Glauber dynamics of a lattice gas on the square lattice with diagonals

Every site of the square lattice with diagonals (each site has 4 axial bonds and 4 diagonal bonds) has a particle (●) or none (○). A configuration's weight has a factor 1/2 per axial bond with both ends occupied, 0 per diagonal bond with both ends occupied and 1/5 per particle. At rate 1 each site is redrawn given the rest. Bound the generator's least nonzero decay rate Δ, for all large periodic systems whose sides are multiples of 6 cells.

All bounds and ranges are rounded outwards (lower limits down, upper ones up). The percentage width comes from the printed bounds.

Dobrushin's bound. A one-site difference between two coupled copies heals at rate 1. It spreads to a neighbour no faster than its influence, the total variation by which it changes that neighbour's law. So Δ ≥ 1 − Σ influence. Throughout, outside neighbours are treated as independent, even if shared or adjacent, which only adds cases. A site's law, as one neighbour (the partner) changes, with one row for each value of its odds:
other neighbours | odds ●:○ without the partner | P(●) if the partner is ●, ○ | influence
axial bond:
axial ●●●, diagonal ●●●● | 0:1 | 0, 0 | 0
axial ●●●, diagonal ○○○○ | 1:40 | 1/81, 1/41 | 40/3321
axial ●●○, diagonal ○○○○ | 1:20 | 1/41, 1/21 | 20/861
axial ●○○, diagonal ○○○○ | 1:10 | 1/21, 1/11 | 10/231
axial ○○○, diagonal ○○○○ | 1:5 | 1/11, 1/6 | 5/66
diagonal bond:
axial ●●●●, diagonal ●●● | 0:1 | 0, 0 | 0
axial ●●●●, diagonal ○○○ | 1:80 | 0, 1/81 | 1/81
axial ●●●○, diagonal ○○○ | 1:40 | 0, 1/41 | 1/41
axial ●●○○, diagonal ○○○ | 1:20 | 0, 1/21 | 1/21
axial ●○○○, diagonal ○○○ | 1:10 | 0, 1/11 | 1/11
axial ○○○○, diagonal ○○○ | 1:5 | 0, 1/6 | 1/6
Here 1 − (4·5/66 + 4·1/6) gives Δ ≥ 1/33.

Pairs. Minus the generator is a sum H of projectors hₓ = 1 − (conditional average over site x), which commute unless adjacent, so H² ≥ H + Σ{h,h′} over bonds. Also {h,h′} ≥ −c(h + h′), with c the two sites' maximal correlation given the rest. The largest distinct values:
bond | their odds without each other | joint weights | c²
axial | 1:5, 1:5 | [[1,10], [10,50]] | 50²/(11·60·11·60) = 25/4356
diagonal | 1:5, 1:5 | [[0,1], [1,5]] | 1²/(1·6·1·6) = 1/36
So the largest c on each bond equals the largest influence, and this gains nothing on Dobrushin.

The coefficient of h may depend on the other sites, which h leaves alone. An exact check shows {h,h′} + ah + a′h′ ≥ 0 with these a, listed by the site's odds without its partner, for partner ●, ○ (a dash where h vanishes):
axial bond: 1:40 → 0.462, 0.863; 1:20 → 0.966, 0.001; 1:10 → 0.323, 0.029; 1:5 → 0.386, 0.043
diagonal bond: 1:80 → –, 0.886; 1:40 → –, 0.887; 1:20 → –, 0.048; 1:10 → –, 0.091; 1:5 → –, 0.167
Over its bonds, a site's a add up to 2·0.001 + 2·0.323 + 4·0.048 = 0.84 amid axial ●●○○, diagonal ○○○○; 3·0.029 + 0.386 + 4·0.091 = 0.837 amid axial ●○○○, diagonal ○○○○; 4·0.043 + 4·0.167 = 0.84 amid axial ○○○○, diagonal ○○○○. Leaving out cases in which two neighbours exclude each other, the largest possible sum is 0.84, so Δ ≥ 0.16.

Clusters. A semidefinite program shares the products in H² among the bonds and the connected sets of k sites, so that each set's Σb{h,h′} + Σah is ≥ 0 for every boundary. Then Δ ≥ 1 − Σa, summed over the sets that contain a site, amid neighbours that do not exclude each other.
k | shapes | boundary cases | Δ ≥ (each a constant) | Δ ≥ (each a depends on the neighbours) | unknowns in the latter | seconds
2 | 2 | 34 | 0.0303 | 0.165 | 13 | 0.07
3 | 4 | 426 | 0.327 | 0.364 | 84 | 0.9
Without the positive products of non-neighbours, k = 3 gives 0.333.

Upper bound. Δ ≤ ⟨H²⟩/⟨H⟩ for any test function. Take Σεₓuₓ, with u = 1, 0 on ●, ○ and ε having phases in multiples of π/3 whose differences have mean cosine 0 on axial bonds and −1 on diagonal bonds (averaging over the pattern's symmetric images gives every such bond that mean). With dₓ = hₓuₓ, the ratio is 1 + 2Σ_bonds Re(ε*ε′)⟨dd′⟩/Σ_sites |ε|²⟨d²⟩. Each average lies between its extremes over all boundary conditions of a surrounding patch:
patch | ⟨d²⟩ | ⟨dd′⟩ axial | ⟨dd′⟩ diagonal | Δ ≤
14 sites (0.3 s) | 0.062 to 0.139 | 0.00291 to 0.00987 | 0.0059 to 0.0199 | 0.831
20 sites (3 s) | 0.062 to 0.123 | 0.00291 to 0.00896 | 0.0059 to 0.017 | 0.809
Per cell, the last is 1 + (−4·0.0059)/(0.123). So 0.364 ≤ Δ ≤ 0.809, a width of 55% of the upper bound.